Checking a proposed bound for the XYZ model on a star with three arms

Each site has a spin ½ with Pauli matrices X, Y, Z, and a string is a product of these. A bound on the lowest eigenvalue E₀ is claimed by adding the numbered lines. Is the proof sound, and is the claim true?
  (a) H = 2X₁X₂ + 2X₁X₃ + 2X₁X₄ + 2Y₁Y₂ + 2Y₁Y₃ + 2Y₁Y₄ + Z₁Z₂ + Z₁Z₃ + Z₁Z₄
    (1) 2X₁X₃ + 2Y₁Y₃ + Z₁Z₃ ≥ −3, as the strings commute, and their product keeps the three terms from all being negative
    (2) 2X₁X₂ + Z₁Z₄ ≥ −√5, as these anticommute
    (3) Z₁Z₂ + 2Y₁Y₄ ≥ −√5, as these anticommute
    (4) 2Y₁Y₂ + 2X₁X₄ ≥ −2√2, as these anticommute
    Claim: E₀ ≥ −3 − 2√2 − 2√5
  (b) H = −X₁X₂ − X₁X₃ − X₁X₄ − 2Y₁Y₂ − 2Y₁Y₃ − 2Y₁Y₄ + 3Z₁Z₂ + 3Z₁Z₃ + 3Z₁Z₄
    (1) −X₁X₂ + 3Z₁Z₃ − 2Y₁Y₄ ≥ −3, as when one string is ±1 the rest have mean 0
    (2) 3Z₁Z₂ − 2Y₁Y₃ − X₁X₄ ≥ −√14, as these anticommute
    (3) −2Y₁Y₂ − X₁X₃ + 3Z₁Z₄ ≥ −√14, as these anticommute
    Claim: E₀ ≥ −3 − 2√14
  (c) H = −2X₁X₂ − 2X₁X₃ − 2X₁X₄ − 4Y₁Y₂ − 4Y₁Y₃ − 4Y₁Y₄ + Z₁Z₂ + Z₁Z₃ + Z₁Z₄
    (1) −2X₁X₂ − 4Y₁Y₂ + Z₁Z₂ ≥ −5, as one term is frustrated
    (2) −2X₁X₃ + Z₁Z₄ ≥ −√5, as these anticommute
    (3) Z₁Z₃ − 4Y₁Y₄ ≥ −√17, as these anticommute
    (4) −4Y₁Y₃ − 2X₁X₄ ≥ −2√5, as these anticommute
    Claim: E₀ ≥ −5 − 3√5 − √17

Proved bounds are rounded outwards (lower ones down, upper ones up). Percentages come from the rounded numbers as printed.

(a) Line by line:
(1) (X₁X₃)(Y₁Y₃) = −Z₁Z₃, so when the first two terms are negative the third is negative too. The least value is −5, not −3.
(2) (2X₁X₂ + Z₁Z₄)² = 5, so the minimum is −√5.
(3) (Z₁Z₂ + 2Y₁Y₄)² = 5, so the minimum is −√5.
(4) (2Y₁Y₂ + 2X₁X₄)² = 8, so the minimum is −2√2.
The left sides add up to H. With line (1) corrected, the argument proves only E₀ ≥ −5 − √5 − √5 − 2√2 = −5 − 2√2 − 2√5 ≥ −12.3006, against the claimed −3 − 2√2 − 2√5 ≈ −10.3006.

For an upper bound, start from the uniform mixture with X₁X₂ = X₁X₃ = X₁X₄ = −1. With c = cos θ and s = sin θ, U = exp(iθG/2) has U†PU = cP + i·sPG if P anticommutes with G. Apply U in turn for
  G = Y₁X₃Z₄, c₁ = 4/5, s₁ = 3/5
  G = Y₁Z₂X₃, c₂ = 4/5, s₂ = 3/5
  G = Z₁X₂Y₃, c₃ = 15/17, s₃ = −8/17
Only products of the fixed strings have nonzero means in the starting state, so ⟨X₁X₂⟩ = −c₁c₃ = −12/17, ⟨X₁X₃⟩ = −c₁c₂ = −16/25, ⟨X₁X₄⟩ = −c₂c₃ = −12/17, ⟨Y₁Y₂⟩ = −s₂ = −3/5, ⟨Y₁Y₃⟩ = c₁s₃ = −32/85, ⟨Y₁Y₄⟩ = −s₁c₃ = −9/17, ⟨Z₁Z₂⟩ = −c₁s₂c₃ = −36/85, ⟨Z₁Z₃⟩ = c₂s₃ = −32/85, ⟨Z₁Z₄⟩ = −s₁c₂ = −12/25. This gives ⟨H⟩ = 2·(−12/17) + 2·(−16/25) + 2·(−12/17) + 2·(−3/5) + 2·(−32/85) + 2·(−9/17) − 36/85 − 32/85 − 12/25 = −3568/425 ≤ −8.3952. That does not contradict the claim.

On any set of mutually anticommuting strings P, Σ⟨P⟩² ≤ 1, because the operator Σ⟨P⟩P has the mean Σ⟨P⟩² and squares to that same number. These inequalities can be added with weights. The weighted sets
  1 × {X₁X₄, Y₁Y₂, Z₁Z₃}
  1 × {X₁X₂, Y₁Y₃, Z₁Z₄}
  1 × {X₁X₃, Y₁Y₄, Z₁Z₂}
add up to ⟨X₁X₂⟩² + ⟨X₁X₃⟩² + ⟨X₁X₄⟩² + ⟨Y₁Y₂⟩² + ⟨Y₁Y₃⟩² + ⟨Y₁Y₄⟩² + ⟨Z₁Z₂⟩² + ⟨Z₁Z₃⟩² + ⟨Z₁Z₄⟩² ≤ 3. By Cauchy–Schwarz, with each squared coupling divided by its coefficient in that sum,
  ⟨H⟩² ≤ 3·(4 + 4 + 4 + 4 + 4 + 4 + 1 + 1 + 1) = 81,
so E₀ ≥ −9. The claim is true, though its proof was not sound.

Hence −9 ≤ E₀ ≤ −8.3952, a gap of 7.2% of the trial energy's depth below the spectrum's mean (at 0). Numerically (uncertified) E₀ ≈ −9.0000, so the upper bound has all of the slack.

(b) Line by line:
(1) (−X₁X₂ + 3Z₁Z₃ − 2Y₁Y₄)² = 14, so the minimum is −√14, not −3. It is reached where no one string is ±1.
(2) (3Z₁Z₂ − 2Y₁Y₃ − X₁X₄)² = 14, so the minimum is −√14.
(3) (−2Y₁Y₂ − X₁X₃ + 3Z₁Z₄)² = 14, so the minimum is −√14.
The left sides add up to H. With line (1) corrected, the argument proves only E₀ ≥ −√14 − √14 − √14 = −3√14 ≥ −11.2250, against the claimed −3 − 2√14 ≈ −10.4833.

For an upper bound, start from the uniform mixture with Z₁Z₂ = Z₁Z₃ = Z₁Z₄ = −1. Apply U in turn for
  G = X₁Y₃Z₄, c₁ = 15/17, s₁ = −8/17
  G = X₁Z₃Y₄, c₂ = 15/17, s₂ = −8/17
  G = X₁Y₂Z₃, c₃ = 12/13, s₃ = −5/13
Then ⟨X₁X₂⟩ = −c₁s₃ = 75/221, ⟨X₁X₃⟩ = −s₁c₂c₃ = 1440/3757, ⟨X₁X₄⟩ = −c₁s₂ = 120/289, ⟨Y₁Y₂⟩ = −c₂s₃ = 75/221, ⟨Y₁Y₃⟩ = −s₁ = 8/17, ⟨Y₁Y₄⟩ = −s₂c₃ = 96/221, ⟨Z₁Z₂⟩ = −c₁c₂ = −225/289, ⟨Z₁Z₃⟩ = −c₂c₃ = −180/221, ⟨Z₁Z₄⟩ = −c₁c₃ = −180/221. This gives ⟨H⟩ = −75/221 − 1440/3757 − 120/289 − 2·(75/221) − 2·(8/17) − 2·(96/221) + 3·(−225/289) + 3·(−180/221) + 3·(−180/221) ≤ −10.8490. That is below the claimed bound, so the claim is false.

Hence −11.2250 ≤ E₀ ≤ −10.8490, a gap of 3.5% of the trial energy's depth below the spectrum's mean (at 0). Numerically E₀ ≈ −11.2111, so the upper bound has 96% of the slack.

(c) Line by line:
(1) (−X₁X₂)(−Y₁Y₂) = −Z₁Z₂, so when the first two terms are negative the third is negative too. The least value is −7, not −5.
(2) (−2X₁X₃ + Z₁Z₄)² = 5, so the minimum is −√5.
(3) (Z₁Z₃ − 4Y₁Y₄)² = 17, so the minimum is −√17.
(4) (−4Y₁Y₃ − 2X₁X₄)² = 20, so the minimum is −2√5.
The left sides add up to H. With line (1) corrected, the argument proves only E₀ ≥ −7 − √5 − √17 − 2√5 = −7 − 3√5 − √17 ≥ −17.8314, against the claimed −5 − 3√5 − √17 ≈ −15.8313.

For an upper bound, start from the uniform mixture with Y₁Y₂ = Y₁Y₃ = Y₁Y₄ = 1. Apply U in turn for
  G = X₁Z₂Y₄, c₁ = 12/13, s₁ = 5/13
  G = Z₁Y₂X₃, c₂ = 12/13, s₂ = 5/13
  G = Z₁Y₃X₄, c₃ = 24/25, s₃ = 7/25
Then ⟨X₁X₂⟩ = s₁c₃ = 24/65, ⟨X₁X₃⟩ = s₂ = 5/13, ⟨X₁X₄⟩ = c₁s₃ = 84/325, ⟨Y₁Y₂⟩ = c₂c₃ = 288/325, ⟨Y₁Y₃⟩ = c₁c₃ = 288/325, ⟨Y₁Y₄⟩ = c₁c₂ = 144/169, ⟨Z₁Z₂⟩ = −s₁c₂ = −60/169, ⟨Z₁Z₃⟩ = −c₁s₂c₃ = −288/845, ⟨Z₁Z₄⟩ = −c₂s₃ = −84/325. This gives ⟨H⟩ = −2·(24/65) − 2·(5/13) − 2·(84/325) − 4·(288/325) − 4·(288/325) − 4·(144/169) − 60/169 − 288/845 − 84/325 ≤ −13.4764. That does not contradict the claim.

The weighted sets
  1 × {X₁X₄, Y₁Y₂, Z₁Z₃}
  1 × {X₁X₂, Y₁Y₃, Z₁Z₄}
  1 × {X₁X₃, Y₁Y₄, Z₁Z₂}
add up to ⟨X₁X₂⟩² + ⟨X₁X₃⟩² + ⟨X₁X₄⟩² + ⟨Y₁Y₂⟩² + ⟨Y₁Y₃⟩² + ⟨Y₁Y₄⟩² + ⟨Z₁Z₂⟩² + ⟨Z₁Z₃⟩² + ⟨Z₁Z₄⟩² ≤ 3. By Cauchy–Schwarz,
  ⟨H⟩² ≤ 3·(4 + 4 + 4 + 16 + 16 + 16 + 1 + 1 + 1) = 189,
so E₀ ≥ −3√21 ≥ −13.7478. The claim is true, though its proof was not sound.

Hence −13.7478 ≤ E₀ ≤ −13.4764, a gap of 2.0% of the trial energy's depth below the spectrum's mean (at 0). Numerically E₀ ≈ −13.7178, so the upper bound has 89% of the slack.